Ground state of 26 particles with the Yukawa repulsion exp(−r)/r in a 2D quartic trap

26 identical classical particles move in 2 dimensions, each with the energy U = ρ⁴/4 at distance ρ from the centre. Each of the 325 pairs adds v = exp(−r)/r, with r the straight-line distance. Enclose the lowest energy E₀ over all configurations.

Bounds are rounded outwards (lower ones down, upper ones up). Gaps come from the printed bounds, and shares of the gap are rounded so that they add up.

The tangent in r² at r = 1.88 gives v ≥ 0.19804 − 0.033069r² (rounded outwards). As Σ_pairs r² ≤ 26 Σρ², each particle is left with U − 0.859794ρ² ≥ −0.73925, and E₀ ≥ 45.1. A regular 26-gon at ρ = 1.55 has the distances 0.374, 0.742, 1.099, 1.441, 1.761, 2.056, 2.32, 2.551, 2.745, 2.899, 3.01, 3.077, 3.1. Unrounded, they give v = 1.842, 0.6419, 0.3030, 0.1644, 0.09760, 0.06227, 0.04234, 0.03057, 0.02341, 0.01901, 0.01638, 0.01497, 0.01453, with U = 1.443, so E₀ ≤ 122.5.

The best of 600 numerical descents (one mirror line), with its particles grouped by ρ, and with distances and energies from the unrounded positions:
particles | ρ | azimuths φ (°) | nearest r | ΣU | Σv within
2 | 0.33 to 0.34 | 84 264 | 0.667 | 0.006 | 0.770
9 | 0.92 to 1.07 | 25 64 104 144 184 224 264 305 345 | 0.66 to 0.67 | 2.336 | 9.991
15 | 1.64 to 1.72 | 0 23 47 72 96 121 145 169 192 215 240 264 289 313 337 | 0.66 to 0.72 | 29.716 | 15.712
Pairs between rows add 7.020 (1 with 2), 3.517 (1 with 3), 24.658 (2 with 3). The total, verified and rounded up, gives E₀ ≤ 93.73.

Let K(x, x′) = Σ_m K_m(ρ, ρ′) cos m(φ − φ′). If each K_m is a positive semidefinite form in a few functions of ρ, then Σ_ij K, with i = j included, is a sum of squares. Subtracting it and sharing the one-body terms among the pairs gives E₀ ≥ 325 min [v − 2K(x, x′) + W(x) + W(x′)] with W = [U − K(x, x)]/25. With functions adapted to the trial configuration above, a semidefinite program picks K at sampled positions, and the minimum is then bounded rigorously on small cells, and far out by the growth of U. Its dual, the relaxed optimum, is a pair distribution that no configuration need have. The table gives its (uncertified) particle count and mean ρ in zones cut midway between the rows above. Gaps are relative to 26a|v′(a)| = 33.1, with a = 0.671 the median nearest distance.
functions for m = 0, 1, … | relaxed optimum | lower bound | gap | seconds
4 2 2 1 1 | 3.5 at 0.57, 1.94 at 1.1, 20.56 at 1.5 | 78.2 | 47% | 7.1
5 3 2 2 2 1 1 1 | 4.23 at 0.53, 2.57 at 1.17, 19.2 at 1.53 | 86.25 | 23% | 8.2
6 5 4 4 3 3 2 2 1 1 1 1 | 1.31 at 0.19, 8.21 at 0.92, 16.48 at 1.64 | 92.55 | 3.6% | 10
8 7 6 6 5 5 4 4 3 3 3 2 2 2 1 1 1 | 2.71 at 0.42, 8.56 at 1.04, 14.73 at 1.68 | 93.55 | 0.54% | 17
11 9 9 8 8 7 7 6 6 5 5 5 4 4 3 3 3 2 2 2 1 1 1 | 2.6 at 0.41, 8.69 at 1.04, 14.71 at 1.68 | 93.61 | 0.36% | 41

A harmonic costs nothing on a thin ring where its own sum vanishes. On the trial's largest row, the unrounded angles give Σ_ij cos m(φ − φ′) = 0.0005, 0.05, 5×10⁻⁵, 0.004, 4×10⁻⁵, 0.03, 0.01, 0.01, 0.07, 0.0005, 0.01, 4×10⁻⁵, 2.04, 0.08 for m = 1 to 14. Of the best kernel's gap of 0.12 (with shares from unrounded values), 20% is the trial's Σ_ij K, led by m = 0 (8%) and m = 4 (5%). Passing from sampled positions to whole cells loses 56%, and the rest is pairs above the minimum.

The number n of particles with ρ < 0.625 is 2 in the trial and 2.6 in the best kernel's relaxed optimum. Once n is fixed, pairs with two, one or no particles there can have separate minima. For n = 2 a new kernel gives 1 × 0.27255 + 48 × 0.28661 + 276 × 0.28842 ≥ 93.63. One more kernel is made for n = 0 to 1 together and one for n = 3 to 26 together (150 s in all), and each n takes the best bound from any kernel, the earlier ones included:
n | E, at least
0 | 93.91
1 | 93.71
2 | 93.63
3 | 93.62
4 | 93.69
5 to 26 | 93.78
Bounds above 93.73 rule out all but n = 1 to 4 for a ground state. In all, 93.62 ≤ E₀ ≤ 93.73, a gap of 0.33% against the tangent's 147%.